How much frustration a ferromagnet on an eight-coordinated tetragonal net survives, J = (J₁, −1, −1)

Spins 1/2 sit on an infinite eight-coordinated tetragonal net. Its 3D cell has four sites (A1 to A4), and A1(1,0,0) is A1 shifted by (1,0,0) cells. Each cell's 16 bonds form three symmetry classes:
class 1, J₁ > 0: A1–A1(1,0,0), A2–A2(0,1,0), A3–A3(1,0,0), A4–A4(0,1,0) (making chains)
class 2, J₂ = −1: A1–A2, A1–A2(−1,1,0), A1–A2(−1,0,−1), A1–A2(0,1,−1), A3–A4, A3–A4(−1,1,0), A3–A4(−1,0,1), A3–A4(0,1,1) (making separate nets)
class 3, J₃ = −1: A1–A4(−1,0,0), A1–A4(0,1,0), A2–A3, A2–A3(1,−1,0) (making chains)
H = Σ J Sᵢ·Sⱼ counts each bond once, with ħ = 1. Bound J₁*, the largest J₁ at which the fully polarized state is a ground state.

Bounds, including the single magnon's threshold, are rounded outwards (lower ones down, upper ones up). Gaps and percentages come from the printed bounds, but the figure after “at least” is the exact difference, rounded down.

Let p₁, p₂, p₃ average the singlet projector Π = 1/4 − S·S by class. A cell's energy exceeds the polarized state's by −4J₁p₁ + 8p₂ + 4p₃. Three spins obey aΠ₁₂ + bΠ₂₃ ≥ Π₁₃/(1/a + 1/b) for a, b > 0, like conductances in series. The path A1–A4(0,1,0)–A3(1,1,−1)–A2(1,1,−1)–A1(1,0,0) spans a class-1 bond. Sharing each ferromagnetic coupling among that path's symmetry copies gives 1 to each of its two class-2 bonds and 1/2 to each of its two class-3 bonds. So J₁* ≥ 1/(2 × 1 + 2 × 2) = 1/6.

To test a magnon, tilt the spins by small angles proportional to u = 9, 8, 0, −4 on A1, A2, A3, A4, changing sign with each step along the first, second or third axis. A bond's Π is then proportional to (Δu)², and by class Σ(Δu)² is 8² + 16² + 18² = 644, 4 × 1² + 4 × 4² = 68 and 2 × 5² + 2 × 8² = 178. So J₁* ≤ (68 + 178)/644 = 123/322 < 0.382.

Each of these optimized states lies below the polarized one for J₁ over its entry, by interval arithmetic.
state | J₁* ≤
eight unentangled spins, repeated by (1,1,0) (1,0,−1) (1,−1,0), with p₁ = 0.50 | 0.383
one 16-site cluster, repeated by (1,0,1) (1,0,−1) (0,2,0), with p₁ = 0.52 | 0.370
one 16-site cluster joined by four 4-site gates, repeated by (1,0,1) (1,0,−1) (0,2,0), with p₁ = 0.54 | 0.361
A search for compact bound states of two, three or four magnons found none that beats one magnon.

Spread the coefficients of −4J₁p₁ + 8p₂ + 4p₃ over a cluster to make an operator W, perhaps with added terms whose weights cancel over equivalent places. If W ≥ 0, then summing its symmetry copies shows that no state lies below the polarized one, so J₁* ≥ J₁. Here are five of 37 clusters tried with tuned weights, each the best trade-off of bound and simplicity in its size range, except IV, picked as a weaker contrast:
I, a square with four of its 24 neighbours: A1, A1(1,0,0), A4, A4(0,1,0), A2(0,0,−1), A3(0,0,−1), A2(0,1,−1), A3(1,0,−1)
II, a class-3 bond with six of its 14 neighbours and two further sites: A1, A4(−1,0,0), A1(−1,0,0), A4(−1,1,0), A3(−1,0,0), A2(−1,1,0), A3, A2(−1,0,0), A2, A3(0,−1,0)
III, a class-3 bond with eight of its 14 neighbours and two further sites: A1, A4(−1,0,0), A1(−1,0,0), A4(−1,1,0), A3(−1,0,0), A2(−1,1,0), A3, A2(−1,0,0), A2, A3(0,−1,0), A3(0,0,−1), A2(−1,0,−1)
IV, a square with eight of its 24 neighbours: A1, A1(1,0,0), A4, A4(0,1,0), A2(0,0,−1), A3(0,0,−1), A2(0,1,−1), A3(1,0,−1), A1(0,−1,0), A4(−1,0,0), A1(1,1,0), A4(1,1,0)
V, a class-3 bond with eight of its 14 neighbours and four further sites: A1, A4(−1,0,0), A1(−1,0,0), A4(−1,1,0), A3(−1,0,0), A2(−1,1,0), A3, A2(−1,0,0), A2, A3(0,−1,0), A3(0,0,−1), A2(−1,0,−1), A3(−1,0,−1), A2(−1,1,−1)
The table has the best J₁ at which a search by Newton's method certified each, to 0.001, with the number of free weights in brackets.
cluster | sites | equal weights | tuned weights | added pair terms | added four-site terms | gap relative to 0.361 | seconds
I | 8 | 0.233 | 0.233 (2) | 0.233 (3) | 0.233 (6) | 35% | 0.7
II | 10 | 0.219 | 0.262 (6) | 0.263 (12) | 0.267 (64) | 26% | 2
III | 12 | 0.219 | 0.268 (7) | 0.274 (18) | not run | 24% | 2
IV | 12 | 0.188 | 0.263 (4) | 0.264 (6) | not run | 27% | 1
V | 14 | 0.193 | 0.277 (10) | 0.277 (29) | not run | 23% | 9

At J₁ = 0.27, number the sites of V from 1 to 14 and share out these weights evenly:
Π, class 1, total −1.08: −0.6 over 1–3, 2–4; −0.28 over 5–7, 6–8; −0.2 over 11–13, 12–14
Π, class 2, total 8: 1.3 over 1–6, 2–5; 1.4 over 1–9, 2–10; 1.5 over 1–12, 2–11; 2.4 over 3–8, 4–7; 1.4 over 3–14, 4–13
Π, class 3, total 4: 1.1 over 1–2; 1 over 3–4; 0.6 over 5–8, 6–7; 0.6 over 7–9, 8–10; 0.7 over 11–14, 12–13
Interval Cholesky factorization proves W ≥ 0.019 outside the polarized multiplet, where it vanishes, so J₁* ≥ 0.27. The table's 0.277 comes from a separate certificate at that J₁, with the weights tuned to seven decimals.

The best lower bound is the table's entry for V with tuned weights, whose certificate isn't printed. So 0.277 ≤ J₁* ≤ 0.361. Cluster V closes 57% of the distance from 1/6 to 0.361. The softest single magnon found would put the threshold at 0.382, which the state of one 16-site cluster joined by four 4-site gates proves too high by at least 0.020.